An exciton screened by a two-dimensional electron gas

Static Thomas–Fermi screening with length r₀ = 5 gives v = 1/r − ∫₀^∞ e^(−t) dt/√(r² + 25t²). In excitonic units the relative motion in the continuum plane has H = −½∇² + V, with V = −v. Enclose E, the lowest level with angular momentum m = 1.

Bounds are rounded outwards (lower ones down, upper ones up). Gaps and percentages come from the printed numbers.

On radial functions, with measure r dr, H = −½(d²/dr² + (1/r)d/dr) + 0.5/r² + V. Near 0, v ≈ 1/r − 0.2 ln(5.615/r), and far out v ≈ 25/r³ − 5625/r⁵. Since V ≥ −1/r, the Coulomb level with no nodes, n = 3/2, gives E ≥ −1²/(2·1.5²) = −2/9.

The positive function ψ = r (r + 3.2)^(−1.568) exp(−0.18r) has
  Hψ/ψ = V − 0.0162 + 1.005/r − 1.01724/(r + 3.2) − 2.013312/(r + 3.2)².
Interval arithmetic shows that this exceeds −0.0191 everywhere, so by Barta's theorem E does too.
Some values, each from the unrounded v:
r | r·v | V | Hψ/ψ
0.2 | 0.865 | −4.33 | 0.210
0.6 | 0.719 | −1.20 | 0.0539
1 | 0.621 | −0.621 | 0.0119
3 | 0.363 | −0.121 | −0.0188
4 | 0.295 | −0.0738 | −0.0189
6 | 0.207 | −0.0346 | −0.0176
9 | 0.135 | −0.0150 | −0.0164
10 | 0.119 | −0.0119 | −0.0162
30 | 0.0232 | −7.74e-4 | −0.0159

Temple's E ≥ ⟨H⟩ − variance/(ρ − ⟨H⟩) needs a floor ρ under all but one level of m = 1. Counting nodes in a staircase below V gives ρ = −0.0001.

Lehmann's and Ritz's bounds from r (1 + (α − 2/3)r)exp(−αr), with a geometric sequence of α chosen afresh in each row. The moments (uncertified) are Ritz's, and the variance is that of the mixture with the highest Temple bound. Gaps are relative to the binding at the best upper bound.
functions | first α | ratio | ⟨r⟩ | ⟨v⟩ | variance | lower | upper | gap/binding | seconds, given the α
1 | 0.004 | – | 751 | 2.11e-7 | – | no bound | 0.00001 | – | 0.1
2 | 0.54 | 1.2 | 5.22 | 0.0945 | 1.8e-4 | −0.028 | −0.015 | 0.80 | 0.02
3 | 0.39 | 1.5 | 5.87 | 0.0860 | 1.6e-5 | −0.01725 | −0.01626 | 0.061 | 0.02
5 | 0.4 | 1.5 | 5.77 | 0.0869 | 2.0e-6 | −0.01638 | −0.01625 | 0.0080 | 0.02
8 | 0.2 | 1.5 | 5.95 | 0.0856 | 4.3e-7 | −0.016328 | −0.016310 | 0.0011 | 0.03
12 | 0.3 | 1.3 | 5.94 | 0.0856 | 1.4e-8 | −0.01631189 | −0.01631138 | 3.1e-5 | 0.04
17 | 0.2 | 1.3 | 5.95 | 0.0856 | 1.4e-10 | −0.0163115719 | −0.0163115654 | 4.0e-7 | 0.05

So −0.0163115719 ≤ E ≤ −0.0163115654. Half of the variance comes from r < 2.2 with two functions, and from r < 2.7 with 17. Relative to the binding energy, the earlier lower bounds fall short of the best upper one by 1260% (Coulomb) and 17% (Barta).

Some low levels:
m, level | lower | upper
0, 1 | −1.449433 | −1.449401
1, 1 | −0.016312 | −0.016311
0, 2 | −0.029888 | −0.029885
So 2p lies at least 0.0135 above 2s, with which 1/r makes it degenerate. The first two s levels' upper bounds give binding energies in the ratio 48, against 9 for 1/r. Three more cases were skipped as too weakly bound, if bound at all.